A one-dimensional mixture of one Bose gas and two Fermi gases with contact repulsion

Spinless particles fill an infinite line, with ħ = 1, total density 1 and pair potentials λc δ(x − x′). We bound the ground-state energy per particle, E, at λ = 0.05, 0.2, 1 and 10.

Species | Density | Mass | c with A | c with B | c with C
A (boson) | 0.5 | 1 | 3 | 2 | 1
B (fermion) | 0.2 | 2 | 2 | – | 3
C (fermion) | 0.3 | 0.5 | 1 | 3 | –

Bounds on E and e(γ) are rounded outwards (lower ones down, upper ones up). Gaps come from the printed numbers.

A Lieb–Liniger gas of density n, inverse mass μ and coupling g has the energy density μn³e(γ)/2, with γ = g/(μn). Here e rises from γ at weak coupling to π²/3, and is enclosed from its integral equation, at the unrounded γ. The lowest state of any symmetry is bosonic, so this is a lower bound for any set of species that share μ and g. Split H into such pieces, where the μ's of those that hold a species add to at most its 1/mass, and the g's of those that hold a pair to at most its λc. The pieces' energies add to a lower bound. Like fermions never meet, so their coupling counts as ∞.

λ | Piece | n | μ | g | γ | e(γ) ≥ | Energy
0.05 | ABC | 1 | 0.06 | 0.05 | 0.833 | 0.55472 | 0.01664
0.05 | AB | 0.7 | 0.11 | 0.05 | 0.649 | 0.45422 | 0.00857
0.05 | BC | 0.5 | 0.04 | 0.1 | 5.00 | 1.7688 | 0.00442
0.05 | A | 0.5 | 0.83 | 0.05 | 0.120 | 0.10367 | 0.00538
0.05 | B | 0.2 | 0.29 | ∞ | ∞ | 3.2898 | 0.00382
0.05 | C | 0.3 | 1.9 | ∞ | ∞ | 3.2898 | 0.08438
So E ≥ 0.1232.
0.2 | ABC | 1 | 0.18 | 0.2 | 1.11 | 0.6923 | 0.0623
0.2 | AB | 0.7 | 0.2 | 0.2 | 1.43 | 0.8327 | 0.0286
0.2 | BC | 0.5 | 0.115 | 0.4 | 6.96 | 2.037 | 0.0146
0.2 | A | 0.5 | 0.62 | 0.2 | 0.645 | 0.4518 | 0.0175
0.2 | B | 0.2 | 0.005 | ∞ | ∞ | 3.289 | 0.0001
0.2 | C | 0.3 | 1.705 | ∞ | ∞ | 3.289 | 0.0757
So E ≥ 0.198.
1 | ABC | 1 | 0.33 | 1 | 3.03 | 1.3599 | 0.2244
1 | AB | 0.7 | 0.165 | 0.92 | 7.97 | 2.1429 | 0.0606
1 | A | 0.5 | 0.505 | 1.08 | 4.28 | 1.6396 | 0.0517
1 | B | 0.2 | 0.005 | ∞ | ∞ | 3.2898 | 0.0001
1 | C | 0.3 | 1.67 | ∞ | ∞ | 3.2898 | 0.0742
So E ≥ 0.411. Unused coupling: AB 0.08, BC 2.
10 | ABC | 1 | 0.5 | 6.3 | 12.6 | 2.466 | 0.617
10 | AC | 0.8 | 0.5 | 3.66 | 9.15 | 2.246 | 0.287
10 | C | 0.3 | 1 | ∞ | ∞ | 3.289 | 0.044
So E ≥ 0.94. Unused coupling: AA 20.04, AB 13.7, AC 0.04, BC 23.7.

From above, a group of species shares one Lieb–Liniger wavefunction, with μ averaged over its particles and g over its pairs. Groups that overlap are independent, and add the mean field λc n n′ for each two of their species. Separate domains divide the line; n is then the density inside one, and its energy is weighted by its share.

λ | Group | Domain (share) | n | μ | g | γ | e(γ) ≤ | Energy
0.05 | A | 1 (1) | 0.5 | 1 | 0.15 | 0.300 | 0.2361 | 0.01476
0.05 | B | 1 (1) | 0.2 | 0.5 | ∞ | ∞ | 3.290 | 0.00658
0.05 | C | 1 (1) | 0.3 | 2 | ∞ | ∞ | 3.290 | 0.08883
Mean field adds 0.02650, so E ≤ 0.1367.
0.2 | A | 1 (1) | 0.5 | 1 | 0.6 | 1.20 | 0.7334 | 0.0458
0.2 | B | 1 (1) | 0.2 | 0.5 | ∞ | ∞ | 3.290 | 0.0066
0.2 | C | 1 (1) | 0.3 | 2 | ∞ | ∞ | 3.290 | 0.0888
Mean field adds 0.1060, so E ≤ 0.248.
1 | A | 1 (0.76) | 25/38 | 1 | 3 | 4.56 | 1.693 | 0.1832
1 | C | 1 (0.76) | 15/38 | 2 | ∞ | ∞ | 3.290 | 0.1538
1 | B | 2 (0.24) | 5/6 | 0.5 | ∞ | ∞ | 3.290 | 0.1142
Mean field adds 0.1974, so E ≤ 0.649.
10 | A | 1 (0.46) | 25/23 | 1 | 30 | 27.6 | 2.863 | 0.846
10 | B | 2 (0.16) | 1.25 | 0.5 | ∞ | ∞ | 3.290 | 0.257
10 | C | 3 (0.38) | 15/19 | 2 | ∞ | ∞ | 3.290 | 0.615
So E ≤ 1.72.

Method | λ = 0.05 | λ = 0.2 | λ = 1 | λ = 10
E ≥, pieces of one species (0.02 s per λ) | 0.1101 | 0.141 | 0.215 | 0.28
E ≥, pieces of up to two species (0.04 s) | 0.1203 | 0.187 | 0.384 | 0.75
E ≥, pieces of up to three species (0.06 s) | 0.1232 | 0.198 | 0.411 | 0.94
E ≤, all independent | 0.1367 | 0.248 | 0.746 | 5.59
E ≤, one group | 1.9740 | 1.974 | 1.974 | 1.98
E ≤, all apart | 0.4662 | 0.688 | 1.154 | 1.72
E ≤, best grouping | 0.1367 | 0.248 | 0.649 | 1.72
best gap/upper bound | 9.9% | 20% | 37% | 45%